Casimir bounds for a Heisenberg magnet on an infinite decorated chain of three sites per cell

Site i has spin sᵢ and spin vector Sᵢ (ħ = 1). H is the sum of h over all shifts of the site numbers by multiples of 3. Enclose the ground-state energy per cell, e₀, for
  (a) h = S₁·S₃ + S₁·S₄ + 3S₂·S₃ + 2S₂·S₄ + S₃·S₄ + S₃·S₆, with all spins 3/2
  (b) h = 2S₁·S₃ + S₁·S₄ + S₂·S₃ + 2S₂·S₄ + S₃·S₄ + S₃·S₆, with all spins 1/2

Bounds are rounded outwards (lower ones down, upper ones up). Percentages come from the rounded numbers as printed.

(a) Giving each term its own lowest eigenvalue, e₀ ≥ −135/4. Larger blocks can do better, and the addition of angular momenta solves some of them. Translates of a term count as the same term.

If the spins of two groups of sites add up to p ≥ q, the scalar product of their spin vectors is at least −q(p + 1). Allowing stars (a site with some of its neighbours), write h as the sum of the left sides in
  S₂·S₃ ≥ −(3/2)·(5/2) = −15/4
  (1/2)S₄·(S₁ + S₂ + S₃ + S₆ + S₇) ≥ −(1/2)·(3/2)·(17/2) = −51/8
  (3/2)S₂·(S₃ + S₄) ≥ −(3/2)·(3/2)·4 = −9
  (1/2)S₆·(S₃ + S₄ + S₅ + S₇ + S₉) ≥ −51/8
The shared terms add up: 1 + 3/2 + 1/2 = 3 for S₂·S₃; (1/2)·2 = 1 for S₁·S₄, S₃·S₆; 1/2 + 3/2 = 2 for S₂·S₄; 1/2 + 1/2 = 1 for S₃·S₄, S₁·S₃. So e₀ ≥ −51/2 = −25.5.

Over all pairs of a group with total spin S, Σ Sᵢ·Sⱼ = [S(S+1) − Σ sᵢ(sᵢ+1)]/2. Allowing fully connected groups, write h as the sum of the left sides in
  S₂·S₃ ≥ −15/4
  (1/2)S₄·(S₁ + S₂ + S₆ + S₇) ≥ −(1/2)·(3/2)·7 = −21/4
  (1/2)S₂·(S₃ + S₄) ≥ −(1/2)·(3/2)·4 = −3
  (1/2)S₆·(S₃ + S₄ + S₅ + S₉) ≥ −21/4
  S₂·S₃ + S₂·S₄ + S₃·S₄ ≥ (3/4 − 3·(15/4))/2 = −21/4
Here 1 + 1/2 + 1/2 + 1 = 3 for S₂·S₃; (1/2)·2 = 1 for S₁·S₄, S₃·S₆; 1/2 + 1/2 + 1 = 2 for S₂·S₄; 1/2 + 1/2 = 1 for S₁·S₃. So e₀ ≥ −45/2 = −22.5. Allowing bipartite blocks (two groups with every bond between them) gains nothing.

For an upper bound, take the state, repeated every six sites, with
  S₂ and S₃ + S₄ (spin 3) coupled to spin 3/2 up, with scalar product −6 and ⟨S₂ᶻ⟩ = −9/10, ⟨S₃ᶻ⟩ = ⟨S₄ᶻ⟩ = 6/5
  S₆ + S₇ (spin 3) and S₅ coupled to spin 3/2 down, with scalar product −6 and ⟨S₅ᶻ⟩ = 9/10, ⟨S₆ᶻ⟩ = ⟨S₇ᶻ⟩ = −6/5
In a group of sites at its largest spin p, Sᵢ acts as sᵢ/p times the group's spin, and an inner bond gives sᵢsⱼ. The moments follow from a rule: if spins p and q are coupled to total spin S with Sᶻ = S, the first has the mean z component [S(S+1) + p(p+1) − q(q+1)]/(2S + 2). A bond between separate factors of the state gives ⟨Sᵢᶻ⟩⟨Sⱼᶻ⟩. Two cells give e₀ ≤ [(−6/5)·(6/5) + (−6/5)·(6/5) + 3·(−3) + 2·(−3) + 9/4 + (6/5)·(−6/5) + (6/5)·(−6/5) + (6/5)·(−6/5) + 3·(−3) + 2·(−3) + 9/4 + (−6/5)·(6/5)]/2 = −17.07.

Hence −22.5 ≤ e₀ ≤ −17.07, a gap of 32% of the trial energy's depth below the spectrum's mean (at 0).

(b) Term by term, e₀ ≥ −6.

Allowing stars, write h as the sum of the left sides in
  S₄·(S₂ + S₆) ≥ −(1/2)·2 = −1
  (1/2)S₄·(S₁ + S₂ + S₃ + S₆ + S₇) ≥ −(1/2)·(1/2)·(7/2) = −7/8
  (1/2)S₂·(S₃ + S₄) ≥ −(1/2)·(1/2)·2 = −1/2
  (1/2)S₆·(S₃ + S₄ + S₅ + S₇ + S₉) ≥ −7/8
Here 1 + 1/2 + 1/2 = 2 for S₂·S₄, S₁·S₃; (1/2)·2 = 1 for S₁·S₄, S₃·S₆; 1/2 + 1/2 = 1 for S₃·S₄, S₂·S₃. So e₀ ≥ −13/4 = −3.25.

Allowing fully connected groups, write h as the sum of the left sides in
  (5/6)S₄·(S₂ + S₆) ≥ −(5/6)·(1/2)·2 = −5/6
  (1/2)S₄·(S₁ + S₂ + S₆ + S₇) ≥ −(1/2)·(1/2)·3 = −3/4
  (1/3)S₆·(S₃ + S₄ + S₅ + S₉) ≥ −(1/3)·(1/2)·3 = −1/2
  (2/3)[S₂·S₃ + S₂·S₄ + S₃·S₄] ≥ (2/3)(3/4 − 3·(3/4))/2 = −1/2
  (1/3)[S₃·S₄ + S₃·S₆ + S₄·S₆] ≥ (1/3)(3/4 − 3·(3/4))/2 = −1/4
Here 5/6 + 1/2 + 2/3 = 2 for S₂·S₄; 5/6 + 1/2 + 1/3 + 1/3 = 2 for S₁·S₃; (1/2)·2 = 1 for S₁·S₄; (1/3)·2 + 1/3 = 1 for S₃·S₆; 1/3 + 2/3 = 1 for S₂·S₃; 2/3 + 1/3 = 1 for S₃·S₄. So e₀ ≥ −17/6 ≥ −2.8334. Allowing bipartite blocks gains nothing.

For an upper bound, take the state, repeated every six sites, with
  S₂ + S₆ (spin 1) and S₄ coupled to spin 1/2 up, with scalar product −1 and ⟨S₂ᶻ⟩ = ⟨S₆ᶻ⟩ = 1/3, ⟨S₄ᶻ⟩ = −1/6
  S₅ + S₉ (spin 1) and S₇ coupled to spin 1/2 down, with scalar product −1 and ⟨S₅ᶻ⟩ = ⟨S₉ᶻ⟩ = −1/3, ⟨S₇ᶻ⟩ = 1/6
Two cells give e₀ ≤ [2·(−1/2) + (1/6)·(−1/6) + (1/3)·(−1/3) + 2·(−1/2) + (−1/3)·(−1/6) + (−1/3)·(1/3) + 2·(−1/2) + (−1/6)·(1/6) + (−1/3)·(1/3) + 2·(−1/2) + (1/3)·(1/6) + (1/3)·(−1/3)]/2 = −79/36 ≤ −2.1944.

Hence −2.8334 ≤ e₀ ≤ −2.1944, a gap of 29% of the trial energy's depth below the spectrum's mean (at 0). A ring of 12 sites gives −2.500 (uncertified).